The best order of 5 unequal ions in a linear harmonic trap

5 classical particles move on the x axis: 2 of kind A (charge q = 1, trap energy 2x²), 1 of kind B (charge q = 2, trap energy 0.5x²), 1 of kind C (charge q = 2, trap energy x²) and 1 of kind D (charge q = 4, trap energy 0.5x²). A pair at distance r adds qq′/r. Find the order in the ground state, and enclose its energy E₀.

Bounds, including the cost of other orders, are rounded outwards (lower ones down, upper ones up), and the closest rival's energy down and its slack up. Percentages come from the printed bounds.

Clusters first. Write each trap energy as kx²/2. The k total 12, so Lagrange's identity bounds the trap energy below by Σ_pairs kk′r²/24, and each pair can be minimized alone.
pair | number | energy | best r | minimum
AA | 1 | (2/3)r² + 1/r | 0.909 | 1.6510
AB | 2 | (1/6)r² + 2/r | 1.817 | 1.6510
AC | 2 | (1/3)r² + 2/r | 1.442 | 2.0801
AD | 2 | (1/6)r² + 4/r | 2.289 | 2.6207
BC | 1 | (1/12)r² + 4/r | 2.884 | 2.0801
BD | 1 | (1/24)r² + 8/r | 4.579 | 2.6207
CD | 1 | (1/12)r² + 8/r | 3.634 | 3.3019
So E₀ ≥ 22.35. The sum of a triple's three such pair energies has the minimum (certified as below) AAB 5.135 (×1), AAC 6.144 (×1), AAD 7.076 (×1), BAC 5.831 (×2), BAD 6.911 (×2), CAD 8.004 (×2), BCD 8.231 (×1). Each pair lies in 3 triples, and dividing the total by 3 gives E₀ ≥ 22.69. The 5 clusters of 4, divided by 3, give 23.50.

In a fixed order each pair energy is convex in x′ − x, so it lies above its tangent at trial positions, a constant force qq′/r². The particles then decouple. With G the net force on one from the others, minimizing kx²/2 − Gx gives E ≥ E_trial − Σ (kx − G)²/(2k) for that whole order. Take BCAAD at −2.54, −1.01, −0.08, 0.58, 2.55. For each later particle, a row gives the distance, the pair energy and the force on that particle.
B₁ | 1.53, 2.61438, 1.709 | 2.46, 0.81301, 0.33 | 3.12, 0.64103, 0.205 | 5.09, 1.57171, 0.309
C₂ | 0.93, 2.15054, 2.312 | 1.59, 1.25786, 0.791 | 3.56, 2.24719, 0.631
A₃ | 0.66, 1.51515, 2.296 | 2.63, 1.52091, 0.578
A₄ | 1.97, 2.03046, 1.031
particle | G | kx | slack
B₁ | −2.553 | −2.54 | 8.5×10⁻⁵
C₂ | −2.025 | −2.02 | 6.3×10⁻⁶
A₃ | −0.232 | −0.32 | 0.00097
A₄ | 2.261 | 2.32 | 0.00044
D₅ | 2.549 | 2.55 | 5.0×10⁻⁷
The rows' pair energies sum to 5.64013 + 5.65559 + 3.03606 + 2.03046, and the trap adds 8.18275. The minimum for BCAAD is therefore in [24.5434, 24.5450].

trial for BCAAD | lower | upper | gap/E₀
equal spacing 1.3 from −2.7, matched to the equilibrium | 19.0 | 27.3 | 34%
equilibrium rounded to 0.1 | 24.46 | 24.57 | 0.45%
equilibrium rounded to 0.01 | 24.5434 | 24.5450 | 0.0065%
equilibrium rounded to 0.001 | 24.5446962 | 24.5447021 | 2.4×10⁻⁵%
Measured from the final upper bound, the cluster bounds leave 8.9%, 7.6% and 4.3%.

The closest rival, BAACD, taken at −2.12, −0.65, −0.01, 0.9, 2.96, has the unbalanced forces −0.003, −0.055, 0.062, 0.001, −0.004, so it can't go below its energy less its slack, 24.879 − 0.001 = 24.878. Certifying all 30 orders (up to reflection) at their equilibria, in interval arithmetic, took 0.05 s. The table has the lowest 14 and the highest two.
rank | order | spacings | E, at least
1 | BCAAD | 1.53, 0.93, 0.65, 1.97 | 24.5447008
2 | BAACD | 1.47, 0.65, 0.91, 2.06 | 24.879
3 | BACAD | 1.47, 0.76, 0.78, 1.98 | 25.97
4 | CAABD | 1.11, 0.64, 1.01, 1.98 | 26.00
5 | CBAAD | 1.15, 0.90, 0.64, 1.98 | 26.67
6 | CABAD | 1.09, 0.75, 0.75, 1.98 | 27.95
7 | BDAAC | 1.73, 1.33, 0.64, 1.12 | 28.12
8 | ACABD | 0.72, 0.80, 1.03, 1.96 | 28.96
9 | AACBD | 0.62, 0.77, 1.18, 1.92 | 29.27
10 | ABACD | 0.68, 0.81, 0.92, 2.05 | 29.52
11 | BAADC | 1.50, 0.64, 1.14, 1.39 | 30.12
12 | AABCD | 0.61, 0.74, 1.05, 2.01 | 30.23
13 | ABCAD | 0.65, 0.97, 0.74, 1.99 | 31.16
14 | ACADB | 0.71, 0.81, 1.35, 1.70 | 31.22
29 | ACBDA | 0.63, 0.89, 1.21, 0.77 | 41.97
30 | ABDCA | 0.59, 1.15, 1.14, 0.63 | 42.72
The first equilibrium's energy is at most 24.5447009. So 24.5447008 ≤ E₀ ≤ 24.5447009, and the ground state is BCAAD. Any inequivalent order costs at least 0.33 more, about 1.3% of E₀.